Lattice gas on a chain with the infinite-range repulsion 256(3/4)ʳ

Each site of an infinite chain holds at most one classical particle, and every pair at distance r costs V(r) = 256(3/4)ʳ. Bound the least energy per site, E₀, over all configurations of density θ = 5/16, 7/17, 6/11, 4/7 or 3/5.

Bounds, including those on the terms of a sum, are rounded outwards (lower ones down, upper ones up). Values marked “about” are rounded to the nearest, and percentages come from the printed numbers.

Number the particles along the chain. The distance from one to its k-th successor is an integer with mean k/θ. If a potential U is convex, Jensen's inequality says that it costs least when that distance takes only the two nearest integers. Summing over k gives Hubbard's lower bound. Here V is convex, with second differences 12, 9, 27/4, …, so take U = V.

At θ = 5/16, k = 1 to 5 cost at least (4U(3) + U(4))/5 = 102.6, (3U(6) + 2U(7))/5 ≥ 41.0062, (2U(9) + 3U(10))/5 ≥ 16.3384, (U(12) + 4U(13))/5 ≥ 6.4873 and U(16) ≥ 2.5657 per particle. Each further 5 in k adds 16 to the distances, and all those terms add at least 1.7109. The sum, times θ, gives E₀ ≥ 53.346. Particles at ⌊k/θ⌋ repeat 1001001001001000 and have just these distances, so they are a ground state, and the same series, rounded up, gives E₀ ≤ 53.347. Allowing real distances k/θ would give about 52.954, which is 0.74% below that, and keeping only k = 1 would give 32.062, or 40% below. The bound has a kink in θ wherever k/θ is an integer r, so the chemical potential jumps by Σ r[V(r−1) − 2V(r) + V(r+1)], here over r = 16, 32, …, which is about 3.49.

At θ = 7/17, k = 1 to 7 cost at least (4U(2) + 3U(3))/7 ≥ 128.571, (U(4) + 6U(5))/7 ≥ 63.642, (5U(7) + 2U(8))/7 ≥ 31.731, (2U(9) + 5U(10))/7 ≥ 15.789, (6U(12) + U(13))/7 ≥ 7.819, (3U(14) + 4U(15))/7 ≥ 3.909 and U(17) ≥ 1.924 per particle. Each further 7 in k adds 17 to the distances, and all those terms add at least 1.919. The sum, times θ, gives E₀ ≥ 105.12. Particles at ⌊k/θ⌋ repeat 10101001010010100 and have just these distances, so they are a ground state, and the same series, rounded up, gives E₀ ≤ 105.13. Allowing real distances k/θ would give about 104.26, which is 0.83% below that, and keeping only k = 1 would give 52.94, or 50% below. The jump in chemical potential is a sum over r = 17, 34, …, which is about 2.77.

At θ = 6/11, k = 1 to 6 cost at least (U(1) + 5U(2))/6 = 152, (U(3) + 2U(4))/3 = 90, (U(5) + U(6))/2 ≥ 53.156, (2U(7) + U(8))/3 ≥ 31.324, (5U(9) + U(10))/6 ≥ 18.420 and U(11) ≥ 10.812 per particle. Each further 6 in k adds 11 to the distances, and all those terms add at least 15.686. The sum, times θ, gives E₀ ≥ 202.58. Particles at ⌊k/θ⌋ repeat 11010101010 and have just these distances, so they are a ground state, and the same series, rounded up, gives E₀ ≤ 202.59. Allowing real distances k/θ would give about 201.05, which is 0.76% below that, and keeping only k = 1 would give 82.90, or 59% below. The jump in chemical potential is a sum over r = 11, 22, …, which is about 10.8.

At θ = 4/7, k = 1 to 4 cost at least (U(1) + 3U(2))/4 = 156, (U(3) + U(4))/2 = 94.5, (3U(5) + U(6))/4 ≥ 56.95 and U(7) ≥ 34.17 per particle. Each further 4 in k adds 7 to the distances, and all those terms add at least 52.62. The sum, times θ, gives E₀ ≥ 225.28. Particles at ⌊k/θ⌋ repeat 1101010 and have just these distances, so they are a ground state, and the same series, rounded up, gives E₀ ≤ 225.29. Allowing real distances k/θ would give about 223.54, which is 0.78% below that, and keeping only k = 1 would give 89.14, or 60% below. The jump in chemical potential is a sum over r = 7, 14, …, which is about 26.5.

At θ = 3/5, k = 1 to 3 cost at least (U(1) + 2U(2))/3 = 160, (2U(3) + U(4))/3 = 99 and U(5) = 60.75 per particle. Each further 3 in k adds 5 to the distances, and all those terms add at least 99.486. The sum, times θ, gives E₀ ≥ 251.54. Particles at ⌊k/θ⌋ repeat 11010 and have just these distances, so they are a ground state, and the same series, rounded up, gives E₀ ≤ 251.55. Allowing real distances k/θ would give about 249.67, which is 0.75% below that, and keeping only k = 1 would give 96.00, or 62% below. The jump in chemical potential is a sum over r = 5, 10, …, which is about 43.5.